An exciton in a polarizable monolayer in a magnetic field

The Rytova–Keldysh attraction with screening length r₀ = 2 is v = ∫₀^∞ e^(−t) dt/√(r² + 4t²). In excitonic units the relative motion in the continuum plane has H = −½∇² + V, with V = −v + 0.0002r² for equal masses and zero pseudomomentum in a field B = 0.04. Enclose E, the lowest level with angular momentum m = 3.

Bounds are rounded outwards (lower ones down, upper ones up), and coefficients so as to lower each tangent and raise the parabola. Gaps and percentages come from the printed numbers.

On radial functions, with measure r dr, H = −½(d²/dr² + (1/r)d/dr) + 4.5/r² + V. Near 0, v ≈ 0.5 ln(2.246/r) + 0.25r, and far out v ≈ 1/r − 4/r³. Since V ≥ −1/r, the Coulomb level with no nodes, n = 7/2, gives E ≥ −1²/(2·3.5²) = −2/49. V is convex in 1/r, so it lies above its tangent at r = 9.5, 0.0482 − 1.253/r. Hence E ≥ 0.0482 − 1.253²/(2·3.5²) ≥ −0.0159. V is concave in r², so it lies below the parabola −0.1306 + 0.0005485r² that touches at r = 11. Its frequency is ω = √0.001097, so E ≤ −0.1306 + 4ω ≤ 0.0019.

The positive function ψ = r³ (r + 6.8)^(2.788) exp(−0.53r) has
  Hψ/ψ = V − 0.14045 + 0.42/r + 2.91264/(r + 6.8) − 2.492472/(r + 6.8)².
Interval arithmetic shows that this exceeds −0.011 everywhere, so by Barta's theorem E does too.
Some values, each from the unrounded v:
r | r·v | V | tangent | parabola | Hψ/ψ
0.3 | 0.322 | −1.07 | −4.13 | −0.131 | 0.547
1 | 0.592 | −0.592 | −1.20 | −0.130 | 0.0199
3 | 0.835 | −0.276 | −0.369 | −0.126 | −0.00564
5 | 0.911 | −0.177 | −0.202 | −0.117 | −0.00464
8 | 0.955 | −0.107 | −0.108 | −0.0955 | −0.00907
10 | 0.968 | −0.0768 | −0.0771 | −0.0758 | −0.0107
20 | 0.991 | 0.0305 | −0.0145 | 0.0888 | 0.0162
30 | 0.996 | 0.147 | 0.00643 | 0.363 | 0.0977
50 | 0.998 | 0.480 | 0.0231 | 1.24 | 0.398

Temple's E ≥ ⟨H⟩ − variance/(ρ − ⟨H⟩) needs a floor ρ under all but one level of m = 3. The tangent at r = 12, with n = 9/2, gives 0.083 − 1.628²/(2·4.5²) ≥ 0.0175. That is used as ρ. The trial φ = r³ (1 + 0.45r)exp(−0.45r) has Hφ = r³ (0.81 − 0.0455625r)exp(−0.45r) + Vφ, so ⟨H⟩ ≈ 0.0675 − 0.1002 + 0.0253 = −0.0074, the first term being kinetic, with variance 5.69e-5. Subtracting 5.69e-5/0.0249 gives E ≥ −0.0097.

Lehmann's and Ritz's bounds from r³ (1 + αr)exp(−αr), with a geometric sequence of α chosen afresh in each row. The moments (uncertified) are Ritz's, and the variance is that of the mixture with the highest Temple bound. Gaps are relative to the last ⟨v⟩.
functions | first α | ratio | ⟨r⟩ | ⟨v⟩ | variance | lower | upper | gap/⟨v⟩ | seconds, given the α
1 | 0.45 | – | 10.7 | 0.100 | 5.7e-5 | −0.0097 | −0.0073 | 0.024 | 0.004
2 | 0.33 | 1.3 | 10.4 | 0.102 | 2.2e-5 | −0.00873 | −0.00789 | 0.0082 | 0.007
3 | 0.54 | 1.2 | 10.4 | 0.102 | 7.4e-6 | −0.00830 | −0.00801 | 0.0028 | 0.009
5 | 0.4 | 1.2 | 10.3 | 0.102 | 2.3e-6 | −0.008135 | −0.008050 | 8.3e-4 | 0.01
8 | 0.3 | 1.2 | 10.3 | 0.102 | 7.6e-8 | −0.0080647 | −0.0080618 | 2.8e-5 | 0.01
12 | 0.2 | 1.2 | 10.3 | 0.102 | 2.4e-9 | −0.008062070 | −0.008061977 | 9.1e-7 | 0.02
17 | 0.08 | 1.2 | 10.3 | 0.102 | 9.3e-10 | −0.008062017 | −0.008061981 | 3.5e-7 | 0.03

So −0.008062017 ≤ E ≤ −0.008061981. Half of the variance comes from r < 19 with one function, and from r < 15 with 17. Relative to ⟨v⟩, the earlier lower bounds fall short of the best upper one by 32% (Coulomb), 7.7% (tangent) and 2.9% (Barta).

Some low levels:
m, level | tangent | parabola | lower | upper
0, 1 | −0.4774 | −0.252 | −0.37388 | −0.37387
1, 1 | −0.1526 | −0.0971 | −0.13698 | −0.13696
0, 2 | −0.1526 | −0.0361 | −0.09914 | −0.09912
2, 1 | −0.0621 | −0.0361 | −0.05414 | −0.05413
1, 2 | −0.0621 | 0.0019 | −0.03786 | −0.03784
0, 3 | −0.0621 | 0.0325 | −0.01727 | −0.01721
So 2p lies at least 0.0378 below 2s.